Which types of cubic operator raise the lower bound

Example 1: [HS···CH₃···SH]⁻ with C 1.91 Å from S5 and 3.01 Å from S7 (singlet), in the valence orbitals of 6-31G

The reacting complex [HS···CH₃···SH]⁻, with C 1.91 Å from S5 and 3.01 Å from S7, in a straight line. Its nuclei are fixed at these points, in Å:
C −0.012 0.454 0
H2 −1.048 0.15 0
H3 0.517 0.192 −0.904
H4 0.517 0.192 0.904
S5 −0.064 2.363 0
H6 1.26 2.454 0
S7 0.069 −2.555 0
H8 −1.255 −2.646 0
We keep 22 electrons in 17 localized RHF/6-31G valence orbitals, freeze 22 core electrons and leave out everything beyond the span of the intrinsic atomic orbitals (built on a minimal ANO-RCC basis). Filled in Hartree–Fock: 1 = σ(C–H2), 2 = σ(C–H3), 3 = σ(C–H4), 4 = σ(C–S5), 5 = sp(S5), 6 = pz(S5), 7 = σ(S5–H6), 8 = s(S7), 9 = p(S7), 10 = pz(S7), 11 = σ(S7–H8). Empty: 12 = σ*(C–H2), 13 = σ*(C–H3), 14 = σ*(C–H4), 15 = σ*(C–S5), 16 = σ*(S5–H6), 17 = σ*(S7–H8).

H is the Hamiltonian in these orbitals, defined by its integrals rounded to doubles, and E₀ is its lowest singlet energy, in this finite basis and not the continuum. Energies are in millihartree, measured from the Hartree–Fock energy, rounded to −835.72396 hartree. Hartree–Fock means the solution that our iterations reach, which need not be the lowest. Bounds are proved, rounding errors included, and other numbers are only computed. The bounds are rounded outwards, and the windows between them come from the printed numbers, as do percentages. A solve can stop short of its optimum, usually by under 0.1 millihartree, so two solves of the same program can differ slightly.

A lower bound L comes from a semidefinite program that writes H − L as a sum of squares, plus terms that vanish at this electron number and spin. The P, Q and G conditions supply the squares O†O in which O is a sum of terms a_p a_q (P), of terms a†_p a†_q (Q), or of terms a†_p a_q and a constant (G). The T2′ condition supplies (C + u)†(C + u) + (C + v)(C + v)†, whose three-body parts cancel. Here C is a sum of cubic terms a†_p a_q a_r, and u and v are sums of single annihilators. We use the doublet part of T2′, in which C has spin ½ and is a sum of terms E_pq a_r, where E_pq = a†_p↑ a_q↑ + a†_p↓ a_q↓. The dual program minimizes the energy over one- and two-electron density matrices that give the vanishing terms a zero mean and no allowed square a negative one. No real state need have these relaxed density matrices. A square's mean is a quadratic form in its coefficients, so each condition says that this form's matrix has no negative eigenvalue. To write it, we normal-order the terms with respect to Hartree–Fock, and count distinct products of spin-orbital operators as orthonormal.

An upper bound comes from a trial state, for which we try two or more choices of orbitals and starting point, suggested by a rough solve with T2′, and keep the most promising. Apart from the bound, we compute the state's second-order perturbation correction, from a random sample of its terms if there are too many to sum.

A selected-CI trial state of about 500,000 determinants in localized orbitals gives E₀ ≤ −120.2, and second-order perturbation theory would lower its energy by less than 0.01. P, Q and G give E₀ ≥ −145.3, so the window between the bounds is 25.1 wide.

The whole T2′ matrix has rows for 17³ = 4913 index triples pqr. It gives E₀ ≥ −120.7, a window of 0.5. We now build it up by type, with u and v ranging over all orbitals. We sort the orbitals into classes: b = 1–3, 7, 11 (filled bonds to H); B = 12–14, 16, 17 (empty antibonds to H); f = 4–6, 8–10 (other filled); e = 15 (other empty). A pattern such as e†be stands for the terms a†_p a_q a_r with p in e, one of q and r in b and the other in e, and ∗ is any orbital. Each round tries adding each of several patterns, and keeps the one that gains most per new triple. We stop after 11 rounds, or sooner if we have 94% of the whole matrix's gain or fewer than three candidates.

Before trying a change, we find the lowest and the fifth-lowest eigenvalue of the enlarged T2′ matrix at the present relaxed density matrices, in thousandths. A negative eigenvalue is a violation, and any above −0.05 is shown as 0.

We consider the patterns with at most one ∗. A round's candidates are those that hold under 45% of all triples and would add something, counting as one any that would add the same triples. If that makes 20 or more, we cut them down to those that would add at least 10% to our triples, or at least 2% of all triples. If there are more than twelve candidates, we make a quick estimate of the lowest eigenvalue with each, and try the seven with the lowest ratio of that to (new triples)^0.6, and four others at random.

Round 1. We try 11 of the 66 candidates.
pattern | new triples | lowest eigenvalue | fifth
b†be | 50 | −2.4 | 0
b†BB | 125 | −2.8 | 0
b†B∗ | 725 | −7.2 | −4.5
b†ff | 180 | 0 | 0
B†bb | 125 | −3.0 | 0
B†ff | 180 | 0 | 0
B†ee | 5 | 0 | 0
e†bb | 25 | 0 | 0
e†bB | 50 | −1.6 | 0
∗†bb | 425 | −5.5 | −1.9
∗†BB | 425 | −5.3 | −1.2
Gains (here and below, from the unrounded bounds), largest first: b†B∗ 4.4, ∗†BB 2.3, ∗†bb 1.7, b†BB 0.68, B†bb 0.50, b†be 0.20, e†bB 0.09, b†ff 0.02, B†ff 0.02, B†ee 0.02, e†bb 0.02.
We add b†B∗, which makes 725 triples and gives E₀ ≥ −140.9, a window of 20.7.

Round 2, with b†B∗. We try 11 of the 38 candidates.
pattern | new triples | lowest eigenvalue | fifth
b†bb | 125 | −4.5 | −0.7
b†bf | 300 | −4.1 | −0.8
b†f∗ | 540 | −4.5 | −1.9
b†e∗ | 115 | −4.3 | −2.8
B†bb | 125 | −5.3 | −1.9
B†bB | 250 | −6.6 | −2.4
B†e∗ | 165 | −4.4 | −2.2
f†f∗ | 1008 | −5.1 | −2.2
f†e∗ | 198 | −9.1 | −1.6
e†f∗ | 168 | −4.3 | −0.9
∗†Be | 120 | −4.3 | −2.6
Gains, largest first: f†e∗ 5.7, B†bB 3.9, ∗†Be 3.8, f†f∗ 3.3, B†bb 2.7, b†e∗ 2.6, e†f∗ 2.4, B†e∗ 1.9, b†bb 1.6, b†f∗ 1.6, b†bf 0.69.
We add ∗†Be, which makes 845 triples and gives E₀ ≥ −137.1, a window of 16.9.

Round 3, with b†B∗ and ∗†Be. We try 11 of the 37 candidates.
pattern | new triples | lowest eigenvalue | fifth
b†bb | 125 | −5.0 | −0.8
b†e∗ | 115 | −4.5 | −2.3
B†bb | 125 | −6.3 | −2.0
B†bB | 250 | −6.7 | −1.6
B†b∗ | 725 | −9.1 | −5.4
B†ff | 180 | −1.1 | −0.6
f†bB | 300 | −2.6 | −0.8
f†e∗ | 138 | −6.9 | −1.0
e†f∗ | 168 | −3.0 | −0.5
∗†bb | 425 | −6.5 | −4.3
∗†fe | 204 | −3.4 | −1.1
Gains, largest first: B†b∗ 6.0, ∗†bb 4.4, b†e∗ 3.0, B†bB 3.0, f†e∗ 2.9, B†bb 2.5, b†bb 2.3, ∗†fe 1.4, e†f∗ 1.0, f†bB 0.99, B†ff 0.62.
We add b†e∗, which makes 960 triples and gives E₀ ≥ −134.2, a window of 14.0.

Round 4, with b†B∗, ∗†Be and b†e∗. We try 11 of the 36 candidates.
pattern | new triples | lowest eigenvalue | fifth
b†bb | 125 | −5.1 | −0.9
b†f∗ | 480 | −2.6 | −0.8
B†bb | 125 | −6.1 | −1.9
B†bB | 250 | −6.3 | −1.6
B†b∗ | 725 | −8.8 | −5.7
f†BB | 150 | −3.0 | −0.7
f†e∗ | 138 | −7.8 | −1.0
e†f∗ | 168 | −3.7 | −0.4
∗†bB | 600 | −6.6 | −1.9
∗†be | 120 | −1.7 | −1.0
∗†fe | 144 | −3.8 | −0.8
Gains, largest first: B†b∗ 5.8, ∗†bB 3.8, f†e∗ 3.6, B†bB 3.0, f†BB 2.9, B†bb 2.4, ∗†be 1.8, b†bb 1.7, ∗†fe 1.6, e†f∗ 1.4, b†f∗ 0.60.
We add f†e∗, which makes 1098 triples and gives E₀ ≥ −130.6, a window of 10.4.

Round 5, with b†B∗, ∗†Be, b†e∗ and f†e∗. We try 11 of the 33 candidates.
pattern | new triples | lowest eigenvalue | fifth
b†bb | 125 | −4.1 | −0.9
B†bb | 125 | −4.5 | −2.0
B†bB | 250 | −4.4 | −1.4
B†bf | 300 | −1.1 | −0.5
B†BB | 125 | −2.2 | −1.4
B†e∗ | 115 | −2.5 | −0.8
f†bf | 360 | −1.6 | −0.6
f†BB | 150 | −2.3 | −0.8
f†Bf | 360 | −0.9 | −0.5
e†B∗ | 135 | −2.4 | −0.7
∗†bb | 425 | −4.6 | −3.0
Gains, largest first: ∗†bb 3.3, B†bB 2.5, f†BB 2.4, B†BB 1.9, B†bb 1.8, B†e∗ 1.2, b†bb 1.1, B†bf 1.1, e†B∗ 1.0, f†bf 0.99, f†Bf 0.63.
We add f†BB, which makes 1248 triples and gives E₀ ≥ −128.1, a window of 7.9.

Round 6, with b†B∗, ∗†Be, b†e∗, f†e∗ and f†BB. We try 11 of the 32 candidates.
pattern | new triples | lowest eigenvalue | fifth
b†bb | 125 | −4.2 | −1.6
b†b∗ | 425 | −4.7 | −2.4
B†bb | 125 | −4.2 | −2.4
B†bB | 250 | −4.7 | −2.0
B†b∗ | 725 | −5.9 | −4.2
B†BB | 125 | −2.3 | −1.6
B†e∗ | 115 | −2.7 | −0.6
f†b∗ | 810 | −1.9 | −1.1
f†Bf | 360 | −0.9 | −0.4
e†b∗ | 145 | −2.3 | −1.0
∗†bb | 425 | −4.5 | −3.3
Gains, largest first: B†b∗ 3.8, ∗†bb 2.4, B†bB 2.2, B†BB 2.0, B†bb 1.6, b†b∗ 1.3, f†b∗ 1.1, B†e∗ 1.0, e†b∗ 0.96, b†bb 0.90, f†Bf 0.51.
We add B†BB, which makes 1373 triples and gives E₀ ≥ −126.2, a window of 6.0.

Round 7, with b†B∗, ∗†Be, b†e∗, f†e∗, f†BB and B†BB. We try 11 of the 30 candidates.
pattern | new triples | lowest eigenvalue | fifth
b†bb | 125 | −2.9 | −1.3
b†bf | 300 | −0.9 | −0.5
B†bb | 125 | −4.3 | −2.0
B†bB | 250 | −3.7 | −1.2
B†B∗ | 550 | −4.0 | −1.4
B†e∗ | 115 | −2.8 | −1.1
f†Bf | 360 | −0.7 | −0.4
f†f∗ | 936 | −1.6 | −0.8
e†b∗ | 145 | −2.5 | −0.8
e†B∗ | 135 | −2.1 | −0.6
∗†bb | 425 | −4.3 | −2.5
Gains, largest first: ∗†bb 1.8, B†B∗ 1.5, B†bB 1.2, B†bb 1.1, e†b∗ 1.1, e†B∗ 1.0, f†f∗ 0.99, B†e∗ 0.93, b†bb 0.66, f†Bf 0.39, b†bf 0.38.
We add B†bb, which makes 1498 triples and gives E₀ ≥ −125.1, a window of 4.9.

Round 8, with b†B∗, ∗†Be, b†e∗, f†e∗, f†BB, B†BB and B†bb. We try 11 of the 29 candidates.
pattern | new triples | lowest eigenvalue | fifth
b†bb | 125 | −0.8 | −0.2
b†f∗ | 480 | −0.7 | −0.3
B†bf | 300 | −0.6 | −0.3
B†f∗ | 840 | −2.4 | −0.8
B†e∗ | 115 | −1.6 | −0.5
f†b∗ | 810 | −1.2 | −0.6
f†ff | 216 | −0.6 | −0.1
e†b∗ | 145 | −2.4 | −0.7
e†B∗ | 135 | −2.0 | −0.5
e†f∗ | 168 | −1.9 | −0.5
∗†ff | 612 | −2.0 | −0.5
Gains, largest first: B†f∗ 1.7, e†b∗ 1.1, e†f∗ 1.1, ∗†ff 1.1, f†b∗ 0.87, e†B∗ 0.79, B†bf 0.77, B†e∗ 0.74, b†f∗ 0.36, b†bb 0.35, f†ff 0.20.
We add e†b∗, which makes 1643 triples and gives E₀ ≥ −124.0, a window of 3.8.

Round 9, with b†B∗, ∗†Be, b†e∗, f†e∗, f†BB, B†BB, B†bb and e†b∗. We try 11 of the 27 candidates.
pattern | new triples | lowest eigenvalue | fifth
b†b∗ | 425 | −0.7 | −0.2
b†ff | 180 | −0.1 | 0
B†b∗ | 600 | −1.5 | −0.4
B†ff | 180 | −0.6 | −0.1
B†f∗ | 840 | −1.4 | −0.7
B†e∗ | 115 | −1.2 | −0.3
f†ff | 216 | −0.7 | −0.1
e†f∗ | 108 | −1.4 | −0.2
∗†bb | 275 | −0.6 | −0.2
∗†bf | 960 | −0.6 | −0.5
∗†ff | 612 | −1.7 | −0.5
Gains, largest first: B†f∗ 1.5, B†b∗ 1.3, ∗†bf 1.1, ∗†ff 1.0, e†f∗ 0.65, B†e∗ 0.48, b†b∗ 0.37, B†ff 0.35, ∗†bb 0.28, f†ff 0.21, b†ff 0.06.
We add e†f∗, which makes 1751 triples and gives E₀ ≥ −123.3, a window of 3.1.

Round 10, with b†B∗, ∗†Be, b†e∗, f†e∗, f†BB, B†BB, B†bb, e†b∗ and e†f∗. We try 11 of the 26 candidates.
pattern | new triples | lowest eigenvalue | fifth
b†bb | 125 | −0.5 | −0.1
b†b∗ | 425 | −0.9 | −0.2
B†bf | 300 | −0.8 | −0.2
B†b∗ | 600 | −1.7 | −0.4
B†f∗ | 840 | −1.3 | −0.6
B†e∗ | 115 | −1.3 | −0.3
f†bb | 150 | −0.2 | −0.1
f†bf | 360 | −0.4 | −0.2
f†Bf | 360 | −0.4 | −0.3
∗†bb | 275 | −0.7 | −0.2
∗†bf | 960 | −0.8 | −0.5
Gains, largest first: B†b∗ 1.3, B†f∗ 1.3, ∗†bf 1.1, B†bf 0.76, B†e∗ 0.45, b†b∗ 0.36, f†Bf 0.36, ∗†bb 0.31, f†bf 0.25, b†bb 0.24, f†bb 0.09.
We add B†e∗, which makes 1866 triples and gives E₀ ≥ −122.9, a window of 2.7.

Round 11, with b†B∗, ∗†Be, b†e∗, f†e∗, f†BB, B†BB, B†bb, e†b∗, e†f∗ and B†e∗. We try 11 of the 25 candidates.
pattern | new triples | lowest eigenvalue | fifth
b†bb | 125 | −0.3 | −0.1
b†f∗ | 480 | −0.4 | −0.1
B†bf | 300 | −0.7 | −0.2
B†b∗ | 550 | −0.8 | −0.3
B†Bf | 300 | −0.5 | 0
B†B∗ | 550 | −0.7 | −0.2
B†ff | 180 | −0.5 | −0.1
B†f∗ | 780 | −1.1 | −0.6
f†bb | 150 | −0.2 | −0.1
f†bB | 300 | −0.6 | −0.2
∗†bB | 550 | −0.7 | −0.3
Gains, largest first: B†f∗ 1.2, B†b∗ 1.0, B†bf 0.76, ∗†bB 0.68, B†B∗ 0.56, B†ff 0.34, f†bB 0.30, b†f∗ 0.21, b†bb 0.14, B†Bf 0.10, f†bb 0.06.
We add B†bf, which makes 2166 triples and gives E₀ ≥ −122.1, a window of 1.9.

So 44% of the triples gain 23.2 of the possible 24.6, or 94%.

Example 2: methanethiol with its S–H6 bond stretched to 3.45 Å, in 6-31G

The definitions and methods carry over from above, with every symbol now referring to this example.

Methanethiol (CH₄S, SMILES CS), with its S–H6 bond stretched from 1.33 to 3.45 Å. Its nuclei are fixed at these points, in Å:
C −0.064 −1.171 0
S −0.167 0.648 0
H3 0.45 −1.509 −0.895
H4 −1.087 −1.534 0
H5 0.45 −1.509 0.895
H6 3.237 1.212 0
We keep 14 electrons in 24 localized RHF/6-31G orbitals, and freeze 12 core electrons. Filled in Hartree–Fock: 1 = σ(C–S), 2 = σ(C–H3), 3 = σ(C–H4), 4 = σ(C–H5), 5 = s(S), 6 = pz(S), 7 = σ(S–H6). Empty: 8 = σ*(C–S), 9 = σ*(C–H3), 10 = σ*(C–H4), 11 = σ*(C–H5), 12 = σ*(S–H6). Outer (empty, and beyond the valence shells): 13–16 = s, px, py, pz on C; 17–20 = s, px, py, pz on S; 21 = s on H3; 22 = s on H4; 23 = s on H5; 24 = s on H6.

Energies are in millihartree, measured from the Hartree–Fock energy, rounded to −437.41199 hartree.

A selected-CI trial state of about 1.8 million determinants in localized orbitals gives E₀ ≤ −304.1, and second-order perturbation theory would lower its energy by 0.53. P, Q and G give E₀ ≥ −362.6, so the window between the bounds is 58.5 wide.

The whole T2′ matrix has rows for 24³ = 13824 index triples pqr. It gives E₀ ≥ −307.1, a window of 3.0. We now build it up by type, with u and v ranging over all orbitals. We sort the orbitals into classes: n = 5, 6 (filled, on one atom); f = 1–4, 7 (other filled); e = 8–24 (empty). A pattern such as e†ne stands for the terms a†_p a_q a_r with p in e, one of q and r in n and the other in e. Each round tries adding each of several patterns, and keeps the one that gains most.

We consider the patterns with a class for every index. If there are more than twelve candidates, we make a quick estimate of the lowest eigenvalue with each, and try the seven with the lowest estimates, and four others at random.

Round 1. We try 11 of the 18 candidates.
pattern | new triples | lowest eigenvalue | fifth
n†nn | 8 | 0 | 0
n†fe | 340 | −3.8 | 0
n†ee | 578 | 0 | 0
f†ff | 125 | −1.1 | 0
f†fe | 850 | −6.0 | −2.9
f†ee | 1445 | −15.0 | 0
e†nf | 340 | 0 | 0
e†ne | 1156 | −1.9 | −0.3
e†ff | 425 | −7.9 | −0.8
e†fe | 2890 | −6.5 | −4.4
e†ee | 4913 | −4.3 | −3.4
Gains (here and below, from the unrounded bounds), largest first: f†ee 7.3, e†fe 7.2, e†ff 4.3, f†fe 1.6, e†ee 0.97, e†ne 0.25, n†fe 0.02, f†ff 0.01, n†nn 0.00, n†ee 0.00, e†nf 0.00.
We add f†ee, which makes 1445 triples and gives E₀ ≥ −355.2, a window of 51.1.

Round 2, with f†ee. We try 11 of the 17 candidates.
pattern | new triples | lowest eigenvalue | fifth
n†ff | 50 | −1.2 | 0
n†fe | 340 | −5.7 | −1.6
n†ee | 578 | −10.5 | −2.1
f†nf | 100 | −4.7 | −0.9
f†ne | 340 | −6.7 | 0
f†ff | 125 | −4.6 | 0
f†fe | 850 | −9.5 | −4.6
e†ne | 1156 | −5.7 | −1.9
e†ff | 425 | −2.5 | −0.4
e†fe | 2890 | −9.3 | −4.7
e†ee | 4913 | −5.1 | −3.2
Gains, largest first: e†fe 10.3, n†ee 3.4, e†ee 3.2, f†fe 3.1, e†ne 3.0, f†ff 2.2, e†ff 1.4, f†ne 1.2, n†fe 0.68, f†nf 0.40, n†ff 0.21.
We add e†fe, which makes 4335 triples and gives E₀ ≥ −345.0, a window of 40.9.

Round 3, with f†ee and e†fe. We try 11 of the 16 candidates.
pattern | new triples | lowest eigenvalue | fifth
n†nn | 8 | −4.3 | −0.1
n†ne | 136 | −3.1 | −0.6
n†ff | 50 | −1.4 | −0.4
n†fe | 340 | −2.5 | −1.0
n†ee | 578 | −7.9 | −0.9
f†nn | 20 | −1.9 | −0.1
f†nf | 100 | −3.2 | −0.4
f†ff | 125 | −2.8 | −1.2
f†fe | 850 | −4.8 | −2.2
e†ne | 1156 | −5.6 | −1.9
e†ff | 425 | −4.3 | −1.7
Gains, largest first: e†ne 4.9, f†fe 3.6, e†ff 3.4, n†ee 3.3, n†nn 1.4, f†ff 1.4, n†ne 1.1, n†fe 0.96, f†nf 0.88, n†ff 0.41, f†nn 0.22.
We add e†ne, which makes 5491 triples and gives E₀ ≥ −340.1, a window of 36.0.

Round 4, with f†ee, e†fe and e†ne. We try 11 of the 15 candidates.
pattern | new triples | lowest eigenvalue | fifth
n†nn | 8 | −2.2 | −0.1
n†ne | 136 | −2.8 | −0.7
n†fe | 340 | −2.3 | −0.8
n†ee | 578 | −4.4 | −0.7
f†nf | 100 | −4.7 | −1.3
f†ff | 125 | −2.7 | −1.5
f†fe | 850 | −4.7 | −2.7
e†nn | 68 | −2.0 | −0.3
e†nf | 340 | −1.6 | −0.4
e†ff | 425 | −4.7 | −2.1
e†ee | 4913 | −2.7 | −2.2
Gains, largest first: e†ee 4.9, f†fe 4.4, e†ff 4.4, n†ee 2.8, n†ne 1.7, f†ff 1.5, n†fe 1.2, e†nf 1.0, f†nf 0.96, n†nn 0.87, e†nn 0.59.
We add e†ee, which makes 10404 triples and gives E₀ ≥ −335.1, a window of 31.0.

Round 5, with f†ee, e†fe, e†ne and e†ee. We try 11 of the 14 candidates.
pattern | new triples | lowest eigenvalue | fifth
n†nn | 8 | −2.2 | 0
n†ne | 136 | −3.3 | −0.5
n†fe | 340 | −1.9 | −0.6
n†ee | 578 | −4.2 | −0.8
f†nf | 100 | −4.2 | −1.0
f†ne | 340 | −2.4 | −0.8
f†ff | 125 | −2.1 | −1.2
f†fe | 850 | −5.0 | −3.2
e†nn | 68 | −1.1 | −0.3
e†nf | 340 | −2.1 | −0.5
e†ff | 425 | −2.9 | −1.3
Gains, largest first: f†fe 6.7, e†ff 4.3, n†ee 3.4, e†nf 1.9, n†ne 1.8, f†ff 1.8, f†ne 1.6, n†fe 1.3, f†nf 1.1, n†nn 0.94, e†nn 0.73.
We add f†fe, which makes 11254 triples and gives E₀ ≥ −328.4, a window of 24.3.

Round 6, with f†ee, e†fe, e†ne, e†ee and f†fe. We try 11 of the 13 candidates.
pattern | new triples | lowest eigenvalue | fifth
n†nn | 8 | −2.3 | −0.2
n†nf | 40 | −2.2 | −0.5
n†ne | 136 | −2.1 | −0.4
n†ff | 50 | −0.9 | −0.4
n†fe | 340 | −2.1 | −0.8
n†ee | 578 | −3.2 | −0.7
f†nf | 100 | −3.2 | −1.0
f†ne | 340 | −1.6 | −0.8
f†ff | 125 | −1.8 | −1.3
e†nn | 68 | −1.8 | −0.4
e†nf | 340 | −2.0 | −0.6
Gains, largest first: n†ee 4.1, e†nf 2.9, f†ne 1.9, n†fe 1.6, f†ff 1.6, n†ne 1.4, e†nn 1.4, n†nn 1.1, f†nf 1.1, n†nf 0.71, n†ff 0.63.
We add n†ee, which makes 11832 triples and gives E₀ ≥ −324.3, a window of 20.2.

Round 7, with f†ee, e†fe, e†ne, e†ee, f†fe and n†ee.
pattern | new triples | lowest eigenvalue | fifth
n†nn | 8 | −1.9 | −0.1
n†nf | 40 | −1.9 | −0.6
n†ne | 136 | −2.5 | −0.4
n†ff | 50 | −0.7 | −0.2
n†fe | 340 | −2.6 | −0.7
f†nn | 20 | −0.5 | −0.1
f†nf | 100 | −3.1 | −1.0
f†ne | 340 | −1.4 | −0.7
f†ff | 125 | −1.7 | −1.1
e†nn | 68 | −1.1 | −0.3
e†nf | 340 | −1.3 | −0.3
e†ff | 425 | −1.0 | −0.6
Gains, largest first: e†ff 3.0, n†fe 2.1, f†ne 1.9, e†nf 1.7, n†ne 1.6, f†ff 1.6, f†nf 1.1, e†nn 1.1, n†nf 0.80, n†nn 0.68, n†ff 0.42, f†nn 0.39.
We add e†ff, which makes 12257 triples and gives E₀ ≥ −321.3, a window of 17.2.

Round 8, with f†ee, e†fe, e†ne, e†ee, f†fe, n†ee and e†ff.
pattern | new triples | lowest eigenvalue | fifth
n†nn | 8 | −1.9 | −0.1
n†nf | 40 | −1.3 | −0.7
n†ne | 136 | −2.4 | −0.5
n†ff | 50 | −0.7 | −0.3
n†fe | 340 | −2.5 | −0.7
f†nn | 20 | −0.5 | −0.1
f†nf | 100 | −2.9 | −0.9
f†ne | 340 | −1.5 | −0.8
f†ff | 125 | −1.7 | −0.9
e†nn | 68 | −1.3 | −0.4
e†nf | 340 | −1.7 | −0.6
Gains, largest first: e†nf 3.2, n†fe 2.1, f†ne 2.1, f†ff 1.9, n†ne 1.7, e†nn 1.3, f†nf 1.2, n†nf 0.91, n†nn 0.75, n†ff 0.57, f†nn 0.43.
We add e†nf, which makes 12597 triples and gives E₀ ≥ −318.1, a window of 14.0.

Round 9, with f†ee, e†fe, e†ne, e†ee, f†fe, n†ee, e†ff and e†nf.
pattern | new triples | lowest eigenvalue | fifth
n†nn | 8 | −1.9 | −0.1
n†nf | 40 | −1.1 | −0.7
n†ne | 136 | −2.3 | −0.4
n†ff | 50 | −0.8 | −0.3
n†fe | 340 | −2.4 | −0.7
f†nn | 20 | −0.7 | −0.1
f†nf | 100 | −2.6 | −1.0
f†ne | 340 | −1.7 | −0.7
f†ff | 125 | −1.6 | −0.9
e†nn | 68 | −2.4 | −0.5
Gains, largest first: e†nn 3.0, f†ff 2.2, n†fe 1.9, n†ne 1.8, f†ne 1.6, f†nf 1.4, n†nf 1.1, n†nn 1.0, n†ff 0.70, f†nn 0.52.
We add e†nn, which makes 12665 triples and gives E₀ ≥ −315.1, a window of 11.0.

Round 10, with f†ee, e†fe, e†ne, e†ee, f†fe, n†ee, e†ff, e†nf and e†nn.
pattern | new triples | lowest eigenvalue | fifth
n†nn | 8 | −2.1 | −0.1
n†nf | 40 | −1.0 | −0.7
n†ne | 136 | −2.4 | −0.3
n†ff | 50 | −0.8 | −0.3
n†fe | 340 | −2.3 | −0.7
f†nn | 20 | −0.8 | −0.1
f†nf | 100 | −2.1 | −0.7
f†ne | 340 | −1.8 | −0.7
f†ff | 125 | −1.4 | −0.9
Gains, largest first: f†ff 2.2, n†fe 1.8, n†ne 1.5, f†nf 1.5, n†nn 1.4, f†ne 1.4, n†nf 1.2, f†nn 0.78, n†ff 0.75.
We add f†ff, which makes 12790 triples and gives E₀ ≥ −312.9, a window of 8.8.

Round 11, with f†ee, e†fe, e†ne, e†ee, f†fe, n†ee, e†ff, e†nf, e†nn and f†ff.
pattern | new triples | lowest eigenvalue | fifth
n†nn | 8 | −2.0 | 0
n†nf | 40 | −0.9 | −0.3
n†ne | 136 | −2.3 | −0.2
n†ff | 50 | −0.7 | −0.2
n†fe | 340 | −2.2 | −0.4
f†nn | 20 | −0.8 | −0.1
f†nf | 100 | −1.8 | −0.7
f†ne | 340 | −1.7 | −0.8
Gains, largest first: n†fe 1.7, f†nf 1.5, n†nn 1.4, n†ne 1.4, f†ne 1.3, f†nn 0.81, n†nf 0.53, n†ff 0.41.
We add n†fe, which makes 13130 triples and gives E₀ ≥ −311.2, a window of 7.1.

So 95% of the triples gain 51.4 of the possible 55.5, or 93%.

Example 3: [NC···CH₃···SH]⁻ with C1 3.70 Å from C5 and 1.85 Å from S (singlet), in the valence orbitals of 6-31G

The definitions and methods carry over from above, with every symbol now referring to this example.

The reacting complex [NC···CH₃···SH]⁻, with C1 3.70 Å from C5 and 1.85 Å from S, in a straight line. Its nuclei are fixed at these points, in Å:
C1 0.043 −0.656 0
H2 −0.985 −0.323 0
H3 0.55 −0.302 −0.886
H4 0.55 −0.302 0.886
C5 −0.008 3.044 0
N −0.023 4.181 0
S 0.068 −2.506 0
H8 −1.257 −2.579 0
We keep 24 electrons in 20 localized RHF/6-31G valence orbitals, freeze 16 core electrons and leave out everything beyond the span of the intrinsic atomic orbitals (built on a minimal ANO-RCC basis). Filled in Hartree–Fock: 1 = σ(C1–H2), 2 = σ(C1–H3), 3 = σ(C1–H4), 4 = σ(C1–S), 5 = sp(C5), 6 = σ(C5–N), 7 = π(C5–N), 8 = πz(C5–N), 9 = sp(N), 10 = sp(S), 11 = pz(S), 12 = σ(S–H8). Empty: 13 = σ*(C1–H2), 14 = σ*(C1–H3), 15 = σ*(C1–H4), 16 = σ*(C1–S), 17 = σ*(C5–N), 18 = π*(C5–N), 19 = πz*(C5–N), 20 = σ*(S–H8).

Energies are in millihartree, measured from the Hartree–Fock energy, rounded to −529.88974 hartree.

A selected-CI trial state of about 1 million determinants in localized orbitals gives E₀ ≤ −219.0, and second-order perturbation theory would lower its energy by 0.03. P, Q and G give E₀ ≥ −259.4, so the window between the bounds is 40.4 wide.

The whole T2′ matrix has rows for 20³ = 8000 index triples pqr. It gives E₀ ≥ −220.2, a window of 1.2. We now build it up by type, with u and v ranging over all orbitals. We sort the orbitals into classes: π = 7, 8 (filled π); Π = 18, 19 (empty π); f = 1–6, 9–12 (other filled); e = 13–17, 20 (other empty). A pattern such as e†πe stands for the terms a†_p a_q a_r with p in e, one of q and r in π and the other in e, and ∗ is any orbital. Each round tries adding each of several patterns, and keeps the one that gains most.

We consider the patterns with at most one ∗. If there are more than twelve candidates, we make a quick estimate of the lowest eigenvalue with each, and try the seven with the lowest estimates, and four others at random.

Round 1. We try 11 of the 66 candidates.
pattern | new triples | lowest eigenvalue | fifth
π†Πf | 80 | −2.9 | 0
Π†π∗ | 152 | −9.6 | −5.5
f†ππ | 40 | 0 | 0
f†Π∗ | 760 | −2.9 | −0.8
f†ee | 360 | −13.7 | −1.6
f†e∗ | 2040 | −15.6 | −7.1
e†Πe | 144 | −1.1 | 0
e†ff | 600 | −10.5 | 0
e†f∗ | 1800 | −12.9 | −5.9
∗†ff | 2000 | −11.8 | −5.8
∗†ee | 720 | −14.6 | −3.7
Gains (here and below, from the unrounded bounds), largest first: f†e∗ 17.2, ∗†ee 15.2, f†ee 12.6, e†f∗ 10.6, ∗†ff 7.6, e†ff 6.4, Π†π∗ 1.7, π†Πf 0.31, f†Π∗ 0.15, f†ππ 0.00, e†Πe 0.00.
We add f†e∗, which makes 2040 triples and gives E₀ ≥ −242.2, a window of 23.2.

Round 2, with f†e∗. We try 11 of the 31 candidates.
pattern | new triples | lowest eigenvalue | fifth
f†πf | 400 | −3.3 | −2.0
f†ff | 1000 | −6.9 | −3.9
f†f∗ | 1800 | −8.0 | −5.5
e†π∗ | 456 | −5.0 | −2.8
e†ff | 600 | −6.2 | −4.5
e†f∗ | 1800 | −9.3 | −6.7
e†ee | 216 | −4.4 | −3.7
e†e∗ | 1224 | −7.5 | −6.3
∗†πΠ | 160 | −10.5 | −6.3
∗†Πf | 800 | −5.7 | −3.9
∗†ff | 2000 | −7.2 | −5.0
Gains, largest first: e†e∗ 8.4, e†f∗ 7.1, e†ee 6.3, ∗†ff 4.6, e†ff 3.3, f†f∗ 3.0, ∗†πΠ 2.6, f†ff 2.3, ∗†Πf 2.3, e†π∗ 0.17, f†πf 0.16.
We add e†e∗, which makes 3264 triples and gives E₀ ≥ −233.8, a window of 14.8.

Round 3, with f†e∗ and e†e∗. We try 11 of the 25 candidates.
pattern | new triples | lowest eigenvalue | fifth
π†f∗ | 600 | −3.5 | −2.5
f†π∗ | 520 | −3.7 | −0.9
f†Πf | 400 | −2.1 | −1.3
f†Π∗ | 520 | −5.6 | −1.5
f†ff | 1000 | −4.9 | −1.3
f†f∗ | 1800 | −5.3 | −2.6
e†Πf | 240 | −2.0 | −0.6
e†ff | 600 | −4.4 | −1.3
e†f∗ | 1080 | −4.4 | −1.9
∗†πΠ | 160 | −9.3 | −5.5
∗†ff | 2000 | −5.1 | −1.7
Gains, largest first: ∗†ff 3.3, f†f∗ 3.1, e†f∗ 2.2, f†ff 2.1, f†Π∗ 2.0, ∗†πΠ 2.0, e†ff 1.9, π†f∗ 1.8, f†π∗ 1.0, f†Πf 0.69, e†Πf 0.34.
We add ∗†ff, which makes 5264 triples and gives E₀ ≥ −230.6, a window of 11.6.

Round 4, with f†e∗, e†e∗ and ∗†ff. We try 11 of the 20 candidates.
pattern | new triples | lowest eigenvalue | fifth
π†f∗ | 400 | −2.6 | −1.3
Π†fe | 240 | −2.0 | −0.4
Π†f∗ | 400 | −2.8 | −1.2
f†πf | 400 | −1.4 | −0.7
f†Πf | 400 | −2.5 | −1.1
f†Π∗ | 520 | −5.3 | −1.4
f†f∗ | 800 | −2.8 | −1.5
e†π∗ | 312 | −1.5 | −0.7
∗†πΠ | 160 | −8.7 | −4.9
∗†πf | 800 | −2.8 | −0.8
∗†Πf | 800 | −2.8 | −2.4
Gains, largest first: ∗†πΠ 3.2, ∗†Πf 2.8, f†Π∗ 2.4, Π†f∗ 2.1, ∗†πf 2.1, π†f∗ 2.0, f†f∗ 1.6, f†Πf 1.1, e†π∗ 0.64, Π†fe 0.38, f†πf 0.12.
We add ∗†πΠ, which makes 5424 triples and gives E₀ ≥ −227.4, a window of 8.4.

Round 5, with f†e∗, e†e∗, ∗†ff and ∗†πΠ. We try 11 of the 19 candidates.
pattern | new triples | lowest eigenvalue | fifth
π†fe | 240 | −0.6 | −0.2
π†f∗ | 400 | −2.8 | −1.0
Π†fe | 240 | −1.4 | −0.1
Π†f∗ | 400 | −2.0 | −0.8
f†π∗ | 440 | −1.5 | −0.4
f†Πf | 400 | −2.0 | −1.1
f†Π∗ | 440 | −2.0 | −1.2
f†f∗ | 800 | −2.2 | −1.4
e†Πf | 240 | −1.2 | −0.1
∗†πf | 800 | −2.1 | −0.9
∗†Πf | 800 | −2.8 | −2.0
Gains, largest first: ∗†Πf 2.6, π†f∗ 2.3, ∗†πf 2.2, Π†f∗ 2.0, f†f∗ 1.9, f†Π∗ 1.6, f†Πf 1.3, f†π∗ 0.95, π†fe 0.32, Π†fe 0.26, e†Πf 0.20.
We add ∗†Πf, which makes 6224 triples and gives E₀ ≥ −224.8, a window of 5.8.

Round 6, with f†e∗, e†e∗, ∗†ff, ∗†πΠ and ∗†Πf.
pattern | new triples | lowest eigenvalue | fifth
π†fe | 240 | −0.6 | −0.1
π†f∗ | 320 | −0.6 | −0.2
π†e∗ | 408 | −0.9 | −0.4
Π†fe | 240 | −0.6 | −0.2
Π†f∗ | 320 | −1.3 | −0.8
Π†e∗ | 408 | −0.9 | −0.5
f†πf | 400 | −1.2 | −0.4
f†π∗ | 440 | −1.2 | −0.6
e†πf | 240 | −0.4 | −0.1
e†π∗ | 264 | −0.4 | −0.1
∗†πf | 800 | −1.3 | −1.1
∗†fe | 480 | −0.8 | −0.4
Gains, largest first: ∗†πf 1.5, π†e∗ 1.5, Π†e∗ 1.2, Π†f∗ 0.96, f†π∗ 0.84, f†πf 0.69, ∗†fe 0.51, e†π∗ 0.39, π†f∗ 0.28, π†fe 0.27, Π†fe 0.25, e†πf 0.14.
We add ∗†πf, which makes 7024 triples and gives E₀ ≥ −223.3, a window of 4.3.

Round 7, with f†e∗, e†e∗, ∗†ff, ∗†πΠ, ∗†Πf and ∗†πf.
pattern | new triples | lowest eigenvalue | fifth
π†fe | 240 | −0.3 | 0
π†e∗ | 408 | −0.8 | −0.3
Π†fe | 240 | −0.3 | −0.1
Π†e∗ | 408 | −1.1 | −0.3
∗†fe | 480 | −0.4 | −0.3
Gains, largest first: π†e∗ 1.1, Π†e∗ 1.1, ∗†fe 0.33, π†fe 0.18, Π†fe 0.17.
We add π†e∗, which makes 7432 triples and gives E₀ ≥ −222.2, a window of 3.2.

So 93% of the triples gain 37.2 of the possible 39.2, or 95%.